Ground-state bootstrap of a Fermi–Pasta–Ulam–Tsingou chain with fixed ends

On the whole of ℝ³, with ħ = 1, H = ½(p_x² + p_y² + p_z²) + V and
  V = [x² + (y − x)² + (z − y)² + z²] + 0.25[x⁴ + (y − x)⁴ + (z − y)⁴ + z⁴] − 0.25y².
Bound the ground energy E₀ on both sides.

Bounds, including derived ones, are rounded outwards (lower ones down, upper ones up). Widths, growth factors and percentages come from the printed numbers, and keep two significant digits.

Expanded, V = 0.5x⁴ − x³y + 1.5x²y² − xy³ + 0.5y⁴ − y³z + 1.5y²z² − yz³ + 0.5z⁴ + 2x² − 2xy + 1.75y² − 2yz + 2z². The ground state is invariant under (x, y, z) → (−x, −y, −z) and (x, z) → (z, x). The partial derivatives of V are
  V_x = 2x³ − 3x²y + 3xy² − y³ + 4x − 2y
  V_y = −x³ + 3x²y − 3xy² + 2y³ − 3y²z + 3yz² − z³ − 2x + 3.5y − 2z
  V_z = −y³ + 3y²z − 3yz² + 2z³ − 2y + 4z
Stationarity, ⟨[H, O]⟩ = 0, gives
  O = xp_x: ⟨p_x²⟩ = 2⟨x⁴⟩ − 3⟨x³y⟩ + 3⟨x²y²⟩ − ⟨xy³⟩ + 4⟨x²⟩ − 2⟨xy⟩
  O = yp_y: ⟨p_y²⟩ = −⟨x³y⟩ + 3⟨x²y²⟩ − 3⟨xy³⟩ + 2⟨y⁴⟩ − 3⟨y³z⟩ + 3⟨y²z²⟩ − ⟨yz³⟩ − 2⟨xy⟩ + 3.5⟨y²⟩ − 2⟨yz⟩
  O = xp_y − yp_x: −⟨x⁴⟩ + ⟨x³y⟩ − ⟨xy³⟩ − 3⟨xy²z⟩ + 3⟨xyz²⟩ − ⟨xz³⟩ + ⟨y⁴⟩ − 2⟨x²⟩ − 0.5⟨xy⟩ − 2⟨xz⟩ + 2⟨y²⟩ = 0
  O = yp_z − zp_y: ⟨x³z⟩ − 3⟨x²yz⟩ + 3⟨xy²z⟩ − ⟨y⁴⟩ + ⟨y³z⟩ − ⟨yz³⟩ + ⟨z⁴⟩ + 2⟨xz⟩ − 2⟨y²⟩ + 0.5⟨yz⟩ + 2⟨z²⟩ = 0
So E₀ = ⟨ε⟩, with ε = 1.5x⁴ − 3x³y + 4.5x²y² − 3xy³ + 1.5y⁴ − 3y³z + 4.5y²z² − 3yz³ + 1.5z⁴ + 4x² − 4xy + 3.5y² − 4yz + 4z².

Every state has ⟨O†O⟩ ≥ 0, and the ground state also has ⟨O†[H, O]⟩ ≥ 0, as O cannot lower its energy. For O = ∂_x + W, with a polynomial W, these are ⟨P⟩ ≥ 0 and ⟨N⟩ ≥ 0, where
  P = xV_x + W² − W_x, N = ½V_xx − 2WV_x + 0.5|∇W|², and likewise in the other variables.

From below:
  O = ∂_x + 2x − 0.6y − 0.1z: P₁ = 2x⁴ − 3x³y + 3x²y² − xy³ + 8x² − 4.4xy − 0.4xz + 0.36y² + 0.12yz + 0.01z² − 2
  O = ∂_y − 0.6x + 1.8y − 0.6z: P₂ = −x³y + 3x²y² − 3xy³ + 2y⁴ − 3y³z + 3y²z² − yz³ + 0.36x² − 4.16xy + 0.72xz + 6.74y² − 4.16yz + 0.36z² − 1.8
  O = ∂_z − 0.1x − 0.6y + 2z: P₃ = −y³z + 3y²z² − 3yz³ + 2z⁴ + 0.01x² + 0.12xy − 0.4xz + 0.36y² − 4.4yz + 8z² − 2
  ε − 0.5P₁ − 0.5P₂ − 0.5P₃ = 0.5x⁴ − x³y + 1.5x²y² − xy³ + 0.5y⁴ − y³z + 1.5y²z² − yz³ + 0.5z⁴ − 0.185x² + 0.22xy + 0.04xz − 0.23y² + 0.22yz − 0.185z² + 2.9
This equals 2.85 + vᵀGv, where the positive pivots of G's Gaussian elimination show that it is a sum of squares:
  v = (z², yz, y², xz, xy, x², 1), G = [0.5, −0.5, 0.246, 0, −0.012, −0.054, −0.0925; −0.5, 1.008, −0.5, 0.012, 0.056, −0.012, 0.11; 0.246, −0.5, 0.5, −0.056, −0.5, 0.246, −0.115; 0, 0.012, −0.056, 0.108, 0.012, 0, 0.02; −0.012, 0.056, −0.5, 0.012, 1.008, −0.5, 0.11; −0.054, −0.012, 0.246, 0, −0.5, 0.5, −0.0925; −0.0925, 0.11, −0.115, 0.02, 0.11, −0.0925, 0.05], pivots ≈ 0.50, 0.51, 0.25, 0.098, 0.049, 0.23, 0.0078
Hence E₀ ≥ 2.85.

From above:
  O = ∂_x + 2.6x − 0.1y − 0.1z: N₄ = −10.4x⁴ + 16x³y + 0.4x³z − 16.2x²y² − 0.6x²yz + 5.8xy³ + 0.6xy²z − 0.2y⁴ − 0.2y³z − 17.8x² + 8.2xy + 0.8xz + 1.1y² − 0.4yz + 5.39
  O = ∂_y − 0.1x + 2.5y − 0.1z: N₅ = −0.2x⁴ + 5.6x³y − 0.2x³z − 15.6x²y² + 0.6x²yz + 15.4xy³ − 1.2xy²z + 0.6xyz² − 0.2xz³ − 10y⁴ + 15.4y³z − 15.6y²z² + 5.6yz³ − 0.2z⁴ + 1.1x² + 7.7xy − 0.8xz − 14.5y² + 7.7yz + 1.1z² + 4.885
  O = ∂_z − 0.1x − 0.1y + 2.6z: N₆ = −0.2xy³ + 0.6xy²z − 0.6xyz² + 0.4xz³ − 0.2y⁴ + 5.8y³z − 16.2y²z² + 16yz³ − 10.4z⁴ − 0.4xy + 0.8xz + 1.1y² + 8.2yz − 17.8z² + 5.39
  −ε − 0.21N₄ − 0.24N₅ − 0.21N₆ = 0.732x⁴ − 1.704x³y − 0.036x³z + 2.646x²y² − 0.018x²yz − 1.872xy³ + 0.036xy²z − 0.018xyz² − 0.036xz³ + 0.984y⁴ − 1.872y³z + 2.646y²z² − 1.704yz³ + 0.732z⁴ − 0.526x² + 0.514xy − 0.144xz − 0.482y² + 0.514yz − 0.526z² − 3.4362
This equals −3.74 + vᵀGv:
  v = (z², yz, y², xz, xy, x², 1), G = [0.732, −0.852, 0.29, −0.018, 0.24, −0.14, −0.263; −0.852, 2.066, −0.936, −0.249, −0.24, 0.24, 0.257; 0.29, −0.936, 0.984, 0.258, −0.936, 0.29, −0.241; −0.018, −0.249, 0.258, 0.28, −0.249, −0.018, −0.072; 0.24, −0.24, −0.936, −0.249, 2.066, −0.852, 0.257; −0.14, 0.24, 0.29, −0.018, −0.852, 0.732, −0.263; −0.263, 0.257, −0.241, −0.072, 0.257, −0.263, 0.3038], pivots ≈ 0.73, 1.1, 0.54, 0.19, 0.083, 0.29, 0.012
Hence E₀ ≤ 3.74.

Give weight 1 to x, y and z and weight 2 to each momentum. Both conditions, for all O up to a total weight, and stationarity, for products of two such O, form a semidefinite program in the moments. Its least and greatest ⟨H⟩ bound E₀, and its duals are checked exactly. The width between the bounds is relative to the zero-point energy, E₀ − min V ≈ 3.09.

constraints | free moments | lower | upper | width | seconds
⟨V⟩ with position moments only | 13 | −0.0001 | none | — | 0.04
weight 2, without ⟨O†[H, O]⟩ ≥ 0 | 12 | 2.89 | none | — | 0.04
weight 2 (13 operators) | 12 | 2.89 | 3.38 | 0.16 | 0.08
weight 3 (32 operators) | 32 | 3.09197 | 3.0998 | 0.0025 | 0.2
weight 4 (71 operators) | 65 | 3.09232844 | 3.092354 | 8.3×10⁻⁶ | 1
weight 5 (140 operators) | 129 | 3.09232921 | 3.09232923 | 6.5×10⁻⁹ | 7

Trial states give E₀ ≤ 3.321 (Hartree product) and E₀ ≤ 3.09232922 (24 oscillator states a variable). The bootstrap's upper bound passes the first at weight 3.

With constraints left out at weight 3, each bound's distance from the opposite end of the best interval, [3.09232921, 3.09232922], grows by the factor in brackets:

restriction | lower | upper
momenta appear in no product | 3.0903 (×5.6) | 3.30 (×28)
no O above weight 2 mixes variables | 3.021 (×200) | 3.178 (×11)
⟨O†[H, O]⟩ ≥ 0 only to weight 2, stationarity kept | 2.89 (×560) | 3.38 (×39)
no O of weight 3 acts on x or z | 2.93 (×450) | 3.32 (×30)
no O of weight 3 acts on y | 3.001 (×250) | 3.20 (×14)

The same constraints bound other means. The further columns are uncertified.

mean of | certified at weight 3 | a loose optimum at weight 2, without ⟨O†[H, O]⟩ ≥ 0 | Hartree product state
x² | [0.2480, 0.2496] | 0.2768 | 0.21
y² | [0.2941, 0.2972] | 0.34 | 0.21
xy | [0.0941, 0.0955] | 0.11 | 0 within 10⁻⁴
xz | [0.0399, 0.0413] | 0.046 | 0 within 10⁻⁴
x⁴ | [0.1805, 0.1856] | 0.07900 | 0.13
p_x² | [1.1469, 1.1510] | 1.03 | 1.21

The loose optimum has ⟨x⁴⟩/⟨x²⟩² = 1.03, while the true ratio is in [2.89, 3.02]. The covariance of x and y is in [0.0941, 0.0955], so they are correlated. A Gaussian with variances 0.21, 0.2 and 0.21 gives E₀ ≤ 3.324, above the best upper bound by 7.5% of the zero-point energy.